Quantum Max Cut on a graph with 7 vertices and 12 edges

On 7 qubits, hᵢⱼ = (1 − SWAPᵢⱼ)/2 projects on a singlet. Bound the top eigenvalue λ of Σ hᵢⱼ over the 12 edges 1–2, 1–5, 2–3, 2–4, 2–7, 3–4, 3–7, 4–5, 4–6, 5–6, 5–7, 6–7.

Bounds are rounded outwards (lower ones down, upper ones up). Percentages come from the printed bounds, and the share of λ that the matching achieves is rounded down.

Any state's score bounds λ from below. A maximum cut, {1,4,7} | {2,3,5,6}, misses 2–3, 5–6, and scores 10/2 as a product state. Singlets on the matching 1–2, 3–7, 4–6 leave 1/4 on the other edges, and score 3 + 9/4 = 5.25.

From above, a star of d edges has Σh ≤ (d+1)/2, so the positive parts of 2⟨h⟩ − 1 form a fractional matching. Its dual, yᵢ + yⱼ ≥ 1 with y = 1/2 on every vertex, gives λ ≤ (12 + 3.5)/2 = 7.75.

Squares of Hermitian operators are nonnegative, and expand by h² = h and {hᵢⱼ, hᵢₖ} = (hᵢⱼ + hᵢₖ − hⱼₖ)/2. Images are under the 4 symmetries generated by (4 7) and (2 5)(3 6).
  (3 − 2(h₁₂ + h₁₅))² = 9 − 6(h₁₂ + h₁₅) − 2h₂₅, weight 20
  (7 − 3(h₂₄ + h₃₄ + h₄₅ + h₄₆))² = 49 − 19.5(h₂₄ + h₃₄ + h₄₅ + h₄₆) − 4.5(h₂₃ + h₂₅ + h₂₆ + h₃₅ + h₃₆ + h₅₆), weight 4, 2 images
  (3 − 2(h₂₃ + h₂₄ + h₃₄))² = 9 − 6(h₂₃ + h₂₄ + h₃₄), weight 7, 4 images
The weighted sum is ≥ 0, with constant 20×9 + 2×4×49 + 4×7×9 = 824. Dropping non-edges, each coefficient of −h should reach 120:
  1–2, 1–5: 20×6 = 120
  2–3, 5–6: 2×4×4.5 + 2×7×6 = 120
  2–4, 2–7, 4–5, 5–7: 4×19.5 + 7×6 = 120
  3–4, 3–7, 4–6, 6–7: 4×19.5 + 7×6 = 120
So λ ≤ 824/120 < 6.8667.

Diagonalization certifies 6.48500 ≤ λ ≤ 6.48501. Measured from the lower end, the stars are 20% off and these squares 5.9%. At level k of a hierarchy, a semidefinite program finds the best sum of squares of degree-k polynomials in Paulis or swaps:
  Pauli level 1 (10 moments): λ ≤ 9.0001, 39% off
  swap level 1 (47 moments): λ ≤ 6.5434, 0.90% off
  Pauli level 2 (47 moments): λ ≤ 6.4992, 0.22% off
  swap level 2 (81 moments, 0.5 s): λ ≤ 6.48501, <0.001% off

Uncertified ⟨h⟩ at swap level 1 (in brackets, the top eigenstate), for one edge of each symmetry class: 0.74 (0.75) on 1–2, 0.19 (0.09) on 2–3, 0.56 (0.58) on 2–4, 0.61 (0.62) on 3–4. The relaxation puts 7.586 on the 21 pairs within {1…7}, where a total spin ≥ 1/2 allows (7 − 1)(7 + 3)/8 = 7.5. That constraint alone gives 6.5215, closing 38% of the gap.

Total spin 7/2 scores 0. For each lower total spin S, the top eigenvalue, and its bound from swap level 1 with ⟨hS²⟩ = S(S+1)⟨h⟩ imposed:
  S = 5/2, irrep [6,1], dimension 7 − 1 = 6: x/2 ≈ 3.196, where x³ − 13x² + 51x − 56 = 0; bound 3.196
  S = 3/2, irrep [5,2], dimension 21 − 7 = 14: 5.368; bound 5.376
  S = 1/2, irrep [4,3], dimension 35 − 21 = 14: 6.485; bound 6.491
Only S = 1/2 has a bound reaching λ.

By the printed squares alone, the matching achieves 5.25/6.8667 ≥ 76.4% of λ.